The spatial extent of pyrrolide from density matrices under an energy cap

Pyrrolide, C₄H₄N⁻, is the planar ring N–CH–CH–CH–CH, numbered 1 to 5 in that order. The ring atoms lie on a circle in the yz plane, with z pointing from its centre to N1 and numbers increasing from +z towards +y, and outside bonds are radial. Its bonds, and their symmetric copies, are N1–C2 = 1.35, C2–C3 = 1.41, C3–C4 = 1.42 and C–H = 1.09 Å. Ĥ is the Coulomb Hamiltonian of 6 π electrons (30 more are frozen) in 5 orbitals: π₁² π₂² π₃² of Hartree–Fock (RHF) in cc-pVDZ, and the 2 virtual π combinations closest to the STO-3G space. Its rounded integrals define a finite-basis problem, not the continuum one. Energies are in mEh, with totals counted from E(RHF) = −208.218 Eh. The Fock levels are π₁ −301 (28% on N1), π₂ −90 (36% on N1), π₃ −64 (36% each on C2 and C5), π₄ 567 (36% on N1) and π₅ 576 (36% each on C3 and C4). Percentages are uncertified weights of orbitals on atoms and, below, of vectors in excitations i → a of the RHF determinant (only the largest are listed).

ψ is the lowest of 28 ¹A₁ states (in C₂v), and A is the spatial extent, Σr² over the 6 active electrons, about the centre of nuclear charge (in a₀²). Operators are projected on these states. Enclose ⟨A⟩ in ψ by semidefinite programs over the 106 elements of the one- and two-electron density matrices, given the electron number N, the spin S and an upper bound U on the energy. Bounds are rounded outwards. Widths are taken from the printed bounds; other table entries, intermediate steps and diagnostics use unrounded values.

The one-electron matrix of A has the rounded eigenvalues 7.282, 7.718, 7.918, 8.972, 9.534. Filling the unrounded ones from either end with 3 pairs gives A₋ = 45.83 ≤ A ≤ A₊ = 52.85. Shell by shell, RHF gives 2×7.755 (π₁) + 2×8.850 (π₂) + 2×9.534 (π₃) ≈ 52.28. Every state has ⟨O†O⟩ ≥ 0 for O ~ aa (D), a†a† (Q) and a†a (G), and ⟨O†O + OO†⟩ ≥ 0 for aaa (T1) and a†aa (T2). For O ~ a†a that keep its spin and spatial symmetry, the eigenstate ψ also obeys 4 Brillouin equations ⟨[Ĥ, O]⟩ = 0 (B) and, being the lowest, stability, ⟨[O†, [Ĥ, O]]⟩ ≥ 0 (St). So ⟨A⟩ lies between the extremes of A over all density matrices that pass these tests and have ⟨Ĥ⟩ ≤ U; no gap is needed. With U = −44.77, from full CI, verified dual solutions give these intervals, whose widths are in units of 0.112, the distance from RHF's 52.278 to the uncertified true 52.166:
conditions | largest block | seconds | energy ≥ | ⟨A⟩ | width
D and occupations ≤ 2 | 9 | 0.041 | −1023 | [46.94, 52.85] | 53
DQ | 9 | 0.056 | −95 | [51.24, 52.43] | 11
DQG | 13 | 0.078 | −48.1 | [52.02, 52.26] | 2.1
DQG + B | 13 | 0.075 | −48.1 | [52.05, 52.22] | 1.5
DQG + T1 + T2 | 63 | 0.46 | −44.803 | [52.154, 52.177] | 0.21
DQG + T1 + T2 + B | 63 | 0.43 | −44.803 | [52.158, 52.174] | 0.14

B removes 29% of the DQG width. It cannot raise the energy bound, since the relaxed set is closed under orbital rotations. T1 and T2 take the distance from that bound to U from 3.33 to 0.033, for which a square-root law predicts a width of 0.24×√(0.033/3.33) ≈ 0.024; it is 0.023. Keeping occupations between 0 and 2, DQG + B gives [51.99, 52.23] without D, [51.81, 52.26] without Q and [51.27, 52.28] without G.

On states of this N and S, with the squares O†O sorted by O's spin, the DQG certificates read, with rounded multipliers, A − 52.02 ⪰ 0.0206(U − Ĥ) + squares, whose mean in ψ includes 36% from singlet G, 23% from singlet Q and 18% from singlet D; and 52.26 − A ⪰ 0.0152(U − Ĥ) + squares, whose mean in ψ includes 36% from singlet G, 24% from singlet Q and 21% from triplet G. DQG's extreme one-electron density matrices (uncertified) differ most in:
element | of A | at the minimum | in ψ | at the maximum
π₂–π₄ | 0.32 | −0.068 | 0.004 | 0.068
π₁–π₄ | 0.243 | −0.009 | 0.008 | 0.047
π₃ | 9.534 | 1.929 | 1.962 | 1.973
π₅ | 7.718 | 0.076 | 0.046 | 0.037
The minimum has |⟨[Ĥ, O]⟩| = 66 for the rotation of π₂ into π₄, and a violated doublet T2 condition, led by a†(π₃) a(π₄) a(π₂). The maximum has |⟨[Ĥ, O]⟩| = 71 for the rotation of π₂ into π₄, and a violated doublet T2 condition, led by a†(π₅) a(π₄) a(π₂).

Looser caps give these intervals, beside the extremes over genuine states under the same cap:
cap U | all ¹A₁ states (uncertified) | DQG | DQG + B | DQG + B + St
none | – | [45.83, 52.85] | [46.10, 52.36] | [48.20, 52.31]
0 (RHF) | [51.62, 52.48] | [51.55, 52.49] | [51.63, 52.30] | [51.63, 52.30]
−43.9 (CISD) | [52.11, 52.22] | [52.00, 52.27] | [52.03, 52.23] | [52.03, 52.23]
−44.77 (full CI) | [52.160, 52.172] | [52.02, 52.26] | [52.05, 52.22] | [52.05, 52.22]

Under the RHF cap, DQG + B gives a narrower interval than perfect knowledge of which density matrices belong to states would. With no cap, B and St leave 59% of DQG's interval, and B alone 89%. The RHF value, 52.2781, is first excluded by DQG, and DQG + T1 + T2 + B proves that correlation in this space lowers ⟨A⟩ by 0.104 to 0.121 a₀².